The one-dimensional soft-Coulomb model of [Li–H–H–H]²⁺

Four electrons on a continuous line repel by w(r) = 1/√(r² + 1), in atomic units. Fixed nuclei of charges 3, 1, 1 and 1 at x = −3, −1, 1 and 3 attract each with v(x) = −3/√((x + 3)² + 1) − 1/√((x + 1)² + 1) − 1/√((x − 1)² + 1) − 1/√((x − 3)² + 1). E is the lowest singlet, and E′ the lowest triplet. Nuclear repulsion is not included.

Bounds, including those on v and orbital energies, are rounded outwards (lower ones down, upper ones up). Gaps come from the printed numbers.

Cutting the line at ±11 with Neumann conditions can only lower E, and v ≥ −0.626 outside. With one, two, three or four electrons out there, their repulsion dropped and the rest bounded as below, the energy is at least −7.659 − 0.626 = −8.285, −5.837 − 2 × 0.626 = −7.089, −3.284 − 3 × 0.626 = −5.162 or −4 × 0.626 = −2.504. So a lower bound for |x| < 11 holds on the whole line, up to −8.285.

At the nuclei, v(−3) = −3 − 1/√5 − 1/√17 − 1/√37 = −3.854, v(−1) = −3/√5 − 1 − 1/√5 − 1/√17 = −3.031, v(1) = −3/√17 − 1/√5 − 1 − 1/√5 = −2.622 and v(3) = −3/√37 − 1/√17 − 1/√5 − 1 = −2.183. Inside the cuts, orbitals 1 to 5 have energies of at least −3.284, −2.614, −2.229, −1.865, −1.534. Dropping w gives E ≥ −2 × 3.284 − 2 × 2.614 = −11.796.

A preliminary trial state gives E ≤ −8.93. Bazley's inequality w ≥ P[P(w + c)⁻¹P]⁻¹P − c holds for any projection P and shift c > 0. If P keeps the orbital products with energy under the cutoff −8.93 + 6c, all others stay at or above −8.93, and a finite matrix gives the bound. Projected singly, the pairs in the orbitals (1,1,2,2), even or odd under exchange, would trade means for harmonic means:
pair | number | ⟨w⟩ | 1/⟨1/(w + 0.1)⟩ − 0.1
(1,1) even | 1 | 0.763 | 0.708
(1,2) odd | 3 | 0.521 − 0.079 ≈ 0.442 | 0.397
(1,2) even | 1 | 0.521 + 0.079 ≈ 0.600 | 0.502
(2,2) even | 1 | 0.591 | 0.482
First order is about −11.796 + 0.763 + 3 × 0.442 + 0.600 + 0.591 ≈ −8.516. The cutoff −8.33 keeps 123 singlets and gives −8.953. The best trial state's main configurations in the first eight orbitals have these uncertified weights.
orbitals | energy | in that matrix's lowest state | in the best trial state
(1,1,2,3) | −2 × 3.284 − 2.614 − 2.229 = −11.411 | 0.3930 | 0.3929
(1,1,2,2) | −2 × 3.284 − 2 × 2.614 = −11.796 | 0.3842 | 0.3823
(1,1,2,4) | −2 × 3.284 − 2.614 − 1.865 = −11.047 | 0.1498 | 0.1492
(1,2,2,3) | −3.284 − 2 × 2.614 − 2.229 = −10.741 | 0.0201 | 0.0195
(1,1,2,5) | −2 × 3.284 − 2.614 − 1.534 = −10.716 | 0.0107 | 0.0104
(1,1,3,3) | −2 × 3.284 − 2 × 2.229 = −11.026 | 0.0085 | 0.0089
(1,1,3,4) | −2 × 3.284 − 2.229 − 1.865 = −10.662 | 0.0060 | 0.0062
all others | – | 0.0277 | 0.0306

Rayleigh–Ritz with walls at ±11 gives upper bounds, and gaps are relative to w's effect, 2.85.
c | cutoff | Neumann states | lower | upper | gap | time
0.1 | −8.33 | 123 | −8.953 | −8.940 | 0.46% | 70 ms
0.3 | −7.13 | 381 | −8.9458 | −8.9417 | 0.14% | 0.17 s
0.5 | −5.93 | 956 | −8.9438 | −8.9421 | 0.060% | 0.53 s
So −8.9438 ≤ E ≤ −8.9421. Removing electrons in turn (the least spin is lowest, by Lieb–Mattis) leaves [Li–H–H–H]³⁺ in [−7.65745, −7.65697], costing 1.28465 to 1.28683, then [Li–H–H–H]⁴⁺ in [−5.83699, −5.83698], costing 1.81998 to 1.82047, then [Li–H–H–H]⁵⁺ in [−3.28342, −3.28341], costing 2.55356 to 2.55358.

The same method encloses the other state.
state | bound without w (inside the cuts) | main orbitals and weight | lower | upper | minus E
lowest triplet | −11.411 | (1,1,2,3), 60% | −8.8094 | −8.8074 | [0.1327, 0.1364]

Moving the four nuclei gives:
spacings | nuclear repulsion | that plus E | E′ − E
1, 1, 1 | 5w(1) + 4w(2) + 3w(3) = 6.2731 | [−4.5954, −4.5929] | [0.4233, 0.4323]
1.5, 1.5, 1.5 | 5w(1.5) + 4w(3) + 3w(4.5) = 4.6892 | [−5.0928, −5.0908] | [0.2555, 0.2627]
2, 2, 2 | 5w(2) + 4w(4) + 3w(6) = 3.69941 | [−5.2444, −5.2426] | [0.1327, 0.1364]
2.5, 2.5, 2.5 | 5w(2.5) + 4w(5) + 3w(7.5) = 3.0379 | [−5.2809, −5.2769] | [0.0597, 0.0681]
3.5, 3.5, 3.5 | 5w(3.5) + 4w(7) + 3w(10.5) = 2.2237 | [−5.2661, −5.2584] | [0.0058, 0.0214]
So along this path the total has a local minimum between (2, 2, 2) and (3.5, 3.5, 3.5).